Pairing of 7 active neutrons in the orbits above ¹⁰⁰Sn: quasi-spin bounds

Above a frozen core, the model keeps five levels (d5/2, g7/2, s1/2, d3/2, h11/2) at ε = 0, 0.2, 2.4, 2.6, 3 MeV, with room for 3, 4, 1, 2, 6 time-reversed pairs. Of the 7 neutrons, one in d3/2 stays unpaired (seniority 1), and its fixed energy 2.6 is left out. With p_j pairs in level j, and S₊ = Σ S_j₊ creating a pair in any state,
H = 0.4 p₂ + 4.8 p₃ + 5.2 p₄ + 6 p₅ − G S₊S₋, G = 0.5 MeV.
Bound the lowest energy E in this sector.

Bounds are rounded outwards (lower ones down, upper ones up), and the terms that go into them to the safe side. Gaps come from the printed numbers, unless stated otherwise.

Blocking leaves Ω = 3, 4, 1, 1, 6 places for 3 pairs. The levels are quasi-spins 3/2, 2, 1/2, 1/2, 3, with S_j₊S_j₋ = p_j(Ω_j − p_j + 1). The Fermi sea p = (3, 0, 0, 0, 0) gives E ≤ 0 − 0.5·(3·1) = −1.5. The total quasi-spin is ≤ 15/2, so its Casimir gives S₊S₋ ≤ 3·13 = 39 and E ≥ 0 − 0.5·39 = −19.5. The state φ that attains 39 fills each level to 1/5, and has energy (1/5)·47.6 − 19.5 ≤ −9.98.

Cooper pairs as bosons. Since p_j ≥ S_j₊S_j₋/Ω_j, Cauchy–Schwarz shows that each pair has at least the energy z, for any z < 0 with G Σ Ω_j/(2ε_j − z) ≤ 1. At z = −5.277 that sum is 0.5·(3/5.277 + 4/5.677 + 1/10.077 + 1/10.477 + 6/11.277) < 1, so E ≥ 3·(−5.277) ≥ −15.84.

Schur complement. The state φ draws 3 of 15 places without replacement, so its energy variance is (3·12/14)·[266.72/15 − (47.6/15)²] ≤ 19.83. Orthogonal to φ the quasi-spin is ≤ 13/2, so S₊S₋ ≤ 2·12 and H ≥ 0 − 0.5·24 = −12. The lower root of (−9.98 − E)(−12 − E) = 19.83 gives E ≥ −15.56.

Barta. No off-diagonal element of H is positive, so E is at least the least local energy Hψ/ψ of any ψ > 0. With the amplitude Π x_j^p_j on each placement of the 3 pairs, Hψ/ψ = Σ 2ε_j p_j − G[3 + (Σ p_j/x_j)(Σ (Ω_j − p_j) x_j)]. For x = 1, 0.93, 0.523, 0.504, 0.468, the five lowest of the 25 fillings p and the highest are
(3, 0, 0, 0, 0): 0 − 0.5·(3 + 3·7.555) ≥ −12.833
(0, 0, 1, 0, 2): 16.8 − 0.5·(3 + 6.18556·9.096) ≥ −12.832
(0, 0, 0, 0, 3): 18 − 0.5·(3 + 6.4103·9.151) ≥ −12.831
(0, 0, 1, 1, 1): 16 − 0.5·(3 + 6.033·9.06) ≥ −12.830
(2, 1, 0, 0, 0): 0.4 − 0.5·(3 + 3.0753·7.625) ≥ −12.825
(1, 0, 0, 0, 2): 12 − 0.5·(3 + 5.2736·8.619) ≥ −12.227
So E ≥ −12.833.

Two-level pieces. Write H as a sum of four pieces, each with one step of the spectrum and a share of G, so that E is at least the sum of their minima. With q pairs above level k, a piece is tridiagonal in q, for two quasi-spins that Perron–Frobenius makes maximal.
k | piece | quasi-spins | q | lowest ≥
1 | 0.4 q − 0.035 S₊S₋ | 3/2, 6 | 0 to 3 | −0.571
2 | 4.4 q − 0.38 S₊S₋ | 7/2, 4 | 0 to 3 | −9.880
3 | 0.4 q − 0.03 S₊S₋ | 4, 7/2 | 0 to 3 | −0.811
4 | 0.8 q − 0.055 S₊S₋ | 9/2, 3 | 0 to 3 | −1.570
Piece 1 has diagonal (−0.105, −0.16, −0.075, 0.15) and off-diagonal −0.035·(6, √88, √90). Shifted by 0.571, its pivots are 0.466, 0.316, 0.155, 0.011 > 0.
Piece 2 has diagonal (−5.7, −3.2, 0.82, 6.36) and off-diagonal −0.38·(√120, √168, √126). Shifted by 9.880, its pivots are 4.18, 2.53, 1.13, 0.12 > 0.
Piece 3 has diagonal (−0.54, −0.23, 0.2, 0.75) and off-diagonal −0.03·(√126, √168, √120). Shifted by 0.811, its pivots are 0.271, 0.163, 0.0808, 0.22 > 0.
Summing all four, E ≥ −12.832.

The projected BCS state (S₁₊ + 0.93 S₂₊ + 0.51 S₃₊ + 0.49 S₄₊ + 0.45 S₅₊)³|blocked⟩/3! has a squared norm of about 66.9, the t³ coefficient of (1 + t)³ (1 + 0.8649 t)⁴ (1 + 0.2601 t) (1 + 0.2401 t) (1 + 0.2025 t)⁶. It has ⟨p⟩ ≈ 1.03, 1.24, 0.109, 0.102, 0.520 and, from unrounded values, Σ 2ε_j⟨p_j⟩ ≤ 4.66535 and ⟨S₊S₋⟩ ≥ 34.38663, so E ≤ 4.66535 − 0.5·34.38663 ≤ −12.5279. Barta's least and greatest local energies Hψ/ψ for a converged ψ > 0 (25 components, 20 ms) give −12.5297 ≤ E ≤ −12.5296, with ⟨p⟩ ≈ 1.03, 1.24, 0.109, 0.101, 0.521. That upper bound is a gain of 11.0296 MeV on the sea, of which this projected state misses 0.015%.

The column G = 0.5 gives the gap from each lower bound above to −12.5296, as a share of that gain. The other two use their own gains, and retuned, unrounded bounds.
method | G = 0.125 | G = 0.5 | G = 2 | time
Casimir | 256% | 63% | 14% | <1 ms
bosons | 70% | 30% | 13% | 0.1 s
Schur | 269% | 27% | 0.42% | <1 ms
Barta | 11% | 2.8% | 0.17% | 20 ms
two-level pieces | 33% | 2.7% | 0.13% | 50 ms